Testing whether energies add for a quartic-plus-sextic potential in three dimensions

A particle in three dimensions has H = −∇² + V with V = 4r⁶ − r⁴/2 (ħ²/2m = 1). E₀ is its lowest energy with angular momentum ℓ = 1. Writing ψ = rYf(r), with Y a spherical harmonic, makes f a radial function in 5 dimensions, with ∇²f = f″ + 4f′/r and weight r⁴. Let e₁ and e₂ be the corresponding energies with V replaced by V₁ = 2r⁶ − r⁴/2 and by V₂ = 2r⁶. Prove or refute the claim E₀ ≥ e₁ + e₂.

Bounds are rounded outwards (lower ones down, upper ones up). Percentages and bounds on e₁ + e₂ come from the rounded numbers as printed.

Adding the two Hamiltonians counts the kinetic energy twice, so the claim is not automatic. For real W(r), integrating ‖f′ + Wf‖² by parts gives H = A†A + U, with A = d/dr + W and U = V + div W − W², where div W = W′ + 4W/r (it is enough to treat f that vanish near r = 0). As A†A ≥ 0, H ≥ inf U, and a number lies under U if the difference can be written with no negative term.

For V₁. With W = ar, U = 2r⁶ − r⁴/2 − a²r² + 5a, and inf U is largest near a = 2.37. For W = 2r,
  div W = 10 and W² = 4r²
  U = 2r⁶ − r⁴/2 − 4r² + 10
  U − 59/8 = 2r⁶ − r⁴/2 − 4r² + 21/8 = (r² − 1)²(2r² + 3/2) + 2(r² − 3/4)² ≥ 0
so e₁ ≥ 59/8 > 7.37.

For V₂. With W = ar, U = 2r⁶ − a²r² + 5a, and inf U is largest near a = 2.48. For W = 2r,
  div W = 10 and W² = 4r²
  U = 2r⁶ − 4r² + 10
  U − 31/4 = 2r⁶ − 4r² + 9/4 = 2r²(r² − 1)² + 4(r² − 3/4)² ≥ 0
so e₂ ≥ 31/4 = 7.75.

For V. The state f = e^(−ar²/2) has ⟨rⁿ⁺²⟩/⟨rⁿ⟩ = (n + 5)/(2a), and kinetic energy 5a/2. So ⟨H⟩ = 5a/2 + 315/(2a³) − 35/(8a²), which has a minimum near a = 3.64, and a = 4 gives E₀ ≤ 10 + 315/128 − 35/128 = 195/16 < 12.19.

So E₀ ≤ 12.19 < 15.12 ≤ e₁ + e₂, and the claim is false. Numerically (uncertified) e₁ ≈ 9.580, e₂ ≈ 10.067 and E₀ ≈ 11.632, so the sum is off by 69% of the height above the bottom of the well (11.6).